Frustrating spins 1 on a three-bladed propeller of triangles

All 7 sites have spin s = 1. H = Σ J Sᵢ·Sⱼ over 9 bonds:
J = 2 on 1–3, 1–4, 1–7
J = 1 on 2–3, 4–5, 6–7
J = x on 1–2, 1–5, 1–6
As x rises from 0, bound the first point x* at which the ground state's total spin changes.

Bounds are rounded outwards (lower ones down, upper ones up), and the intercepts and slopes of the states' lines are rounded up. Percentages come from the printed bounds.

Write H = A + xB. For x ≤ 0, Lieb–Mattis applies to the sublattices {1,2,5,6} and {3,4,7}, of spins 4×1 = 4 and 3×1 = 3, so S = 1. Let E be the lowest energy with S = 1, and F that of the other 7 sectors. Certified diagonalization (<0.1 s) gives, at x = 0:
S | multiplets | energy ≥ | slope ⟨B⟩ ≤
0 | 36 | −11.550 | 1.759
1 | 91 | −12.231 | 2.640
2 | 105 | −11.178 | 2.262
3 | 84 | −9.673 | 1.639
4 | 49 | −7.753 | 0.629
The 3 sectors left out have energy ≥ −5.482.

Split B into solvable pieces, with S(…) summing spins:
  S₁·S(2,5,6) ≥ −1×(3 + 1) = −4
So B ≥ −4. By Weyl, F ≥ −11.55 − 4x while E's state at x = 0 gives E ≤ −12.23 + 2.64x, so x* ≥ 0.68/6.64 ≥ 0.102.

E and F are concave, so they lie above their chords and below their states' lines ⟨A⟩ + x⟨B⟩. The spin holds while one of E's lines is under F's chords, and has changed once one of F's lines is under E's chords. A coarse scan first finds the spin changed at x = 1.5, so start there.
x = 1.5: E ≥ −9.664 with line −9.607 − 0.037x, and F ≥ −10.193 (S = 2) with line −8.384 − 1.204x.
  −12.23 + 2.64x minus F's chord is −0.68 at 0 and 1.923 at 1.5, so x* ≥ 1.5×0.68/2.603 ≥ 0.39.
  −8.384 − 1.204x minus E's chord is 3.847 at 0 and −0.526 at 1.5, so x* ≤ 1.5×3.847/4.373 ≤ 1.32.
x = 1: E ≥ −9.927 with line −11.533 + 1.608x, and F ≥ −9.883 (S = 0) with line −11.413 + 1.531x.
  [0, 1] is safe: at worst, where two of E's lines meet at 0.697/1.032, −10.446 < −10.425.
  −11.533 + 1.608x minus F's chord is −0.042 at 1 and 1.072 at 1.5, so x* ≥ 1 + 0.5×0.042/1.114 ≥ 1.01.
  −8.384 − 1.204x minus E's chord is 0.339 at 1 and −0.526 at 1.5, so x* ≤ 1 + 0.5×0.339/0.865 ≤ 1.20.
x = 1.1: E ≥ −9.781 with line −11.217 + 1.307x, and F ≥ −9.865 (S = 2) with line −9.443 − 0.382x.
  −11.533 + 1.608x minus F's chord is −0.042 at 1 and 0.1008 at 1.1, so x* ≥ 1 + 0.1×0.042/0.1428 ≥ 1.029.
  −9.443 − 0.382x minus E's chord is 0.102 at 1 and −0.0822 at 1.1, so x* ≤ 1 + 0.1×0.102/0.1842 ≤ 1.056.
x = 1.05: E ≥ −9.8494 with line −11.3871 + 1.4646x, and F ≥ −9.8485 (S = 2) with line −9.5871 − 0.2488x.
  [1, 1.05] is safe: at worst, at 1.05, −9.8492 < −9.8485.
  −11.3871 + 1.4646x minus F's chord is −0.00077 at 1.05 and 0.08896 at 1.1, so x* ≥ 1.05 + 0.05×0.00077/0.08973 ≥ 1.0504.
  −9.5871 − 0.2488x minus E's chord is 0.00106 at 1.05 and −0.07978 at 1.1, so x* ≤ 1.05 + 0.05×0.00106/0.08084 ≤ 1.0507.

So 1.0504 ≤ x* ≤ 1.0507. The width is 0.029% of the lower end, and Weyl's bound reached 9.7% of that end. To first order in x, S = 0 would cross at (−11.55 + 12.231)/(2.64 − 1.759) ≈ 0.773. Classical spins start to cant near 0.667. Further diagonalization finds a ground state with S = 2 at x = 1.06 and 1.5; S = 2, 3, 4 or 5 (tied to rounding) at x = 2; S = 5 at x = 3, 5 and 10.